Seven quantum particles joined as a network of 9 bonds: bounds from springs

Seven distinguishable particles of mass 1 move in the two-dimensional continuum at zero total momentum. They are bonded along 12, 13, 23, 34, 37, 45, 46, 47, 56, and H = Σpᵢ²/2mᵢ + Σ_bonds v(r), with ħ = 1. Bound the ground-state energy E for v = ln r and v = r.

Bounds are rounded outwards (lower ones down, upper ones up), and the constants in their formulas in the safe direction. Percentages come from the printed numbers.

If the kinetic energy is at least Σap², with each p conjugate to its bond, then E is at least the sum of the lowest levels e(a) of ap² + v. The naive split divides each particle's 1/2m equally among its bonds. Any springs kr²/2 on the bonds give a split that wastes nothing: if their ground state has ⟨r²⟩ = D on a bond, then a = kD²/2 and p = Σₗ⟨rₗ·r⟩pₗ/⟨r²⟩ (optimized Hall–Post). In the tables D, a and e are rounded down in turn, and sums count each bond of a row. For k = 1 the normal modes' z = ω² solve (z − 3)²(z² − 6z + 3)(z² − 6z + 7) = 0, and are 0.551, 1.59, 3, 3, 4.41, 5.45, so Σω = ΣD ≈ 9.90.
bonds | naive a | D | a
12, 56 | 1/4 + 1/4 = 1/2 | 1.154700 | 0.666666
13, 23, 45, 46 | 1/4 + 1/8 = 3/8 | 1.093257 | 0.597605
34 | 1/8 + 1/8 = 1/4 | 1.025459 | 0.525783
37, 47 | 1/8 + 1/4 = 3/8 | 1.096435 | 0.601084

For v = ln r, scaling gives e(a) ≥ 0.526508 + (ln a)/2. The best springs obey k ∝ 1/D, solved by iteration (0.06 s) and rounded.
bond | naive e | e at k = 1 | tuned k | D | a | e
12 (×2) | 0.1799 | 0.3237 | 0.84 | 1.24514 | 0.65115 | 0.3120
13 (×4) | 0.0360 | 0.2690 | 0.9 | 1.15709 | 0.60248 | 0.2731
34 | −0.1667 | 0.2050 | 1 | 1.04481 | 0.54581 | 0.2237
37 (×2) | 0.0360 | 0.2719 | 0.92 | 1.13733 | 0.59501 | 0.2669
Summing over bonds gives E ≥ 0.4091 (naive), 2.4722 (k = 1) and 2.4739 (tuned k). Parabolas α + 0.918 kr²/2 that touch v lie above it, so envelope theory gives Σα + Σω ≤ −3.6465 + 9.3949 × √0.918, and E ≤ 5.3550. A Gaussian with variances sD has ⟨H⟩ ≤ 2.3488/s + 4.5 ln s + 1.1834, so E ≤ 2.7577 at s = 0.522. Write it as exp(−ρ²/4s). Any function of this hyperradius ρ sees at most −0.78294∇² + 9 ln ρ − 9.6132 in 12 dimensions, the operator that reproduces those terms, so E ≤ 2.6966.
Thus 2.4739 ≤ E ≤ 2.6966. Relative to ⟨T⟩ = 4.5, the three splits fall short by 51%, 5.0% and 4.9%, and the envelope misses by 59%. Tuning the springs closes under 1% of the gap left at k = 1.

For v = r, scaling gives e(a) ≥ 1.73721 a^(1/3). The best springs obey k ∝ 1/√D, solved by iteration (0.06 s) and rounded.
bond | naive e | e at k = 1 | tuned k | D | a | e
12 (×2) | 1.378 | 1.51759 | 0.93 | 1.190982 | 0.659573 | 1.51219
13 (×4) | 1.252 | 1.46326 | 0.96 | 1.118196 | 0.600173 | 1.46536
34 | 1.094 | 1.40212 | 1 | 1.034253 | 0.534839 | 1.41013
37 (×2) | 1.252 | 1.46610 | 0.96 | 1.115956 | 0.597771 | 1.46340
Summing over bonds gives E ≥ 11.362 (naive), 13.22254 (k = 1) and 13.22275 (tuned k). Parabolas α + 0.98 kr²/2 that touch v lie above it, so envelope theory gives Σα + Σω ≤ 4.797 + 9.686 × √0.98, and E ≤ 14.386. A Gaussian with variances sD has ⟨H⟩ ≤ 2.4215/s + 11.960 √s, so E ≤ 13.273 at s = 0.547. Functions of its hyperradius see at most −0.80717∇² + 3.5252 ρ in 12 dimensions, so E ≤ 13.261.
Thus 13.22275 ≤ E ≤ 13.261. Relative to the best upper bound, the three splits fall short by 14%, 0.29% and 0.29%, and the envelope misses by 8.5%. Tuning the springs closes under 1% of the gap left at k = 1.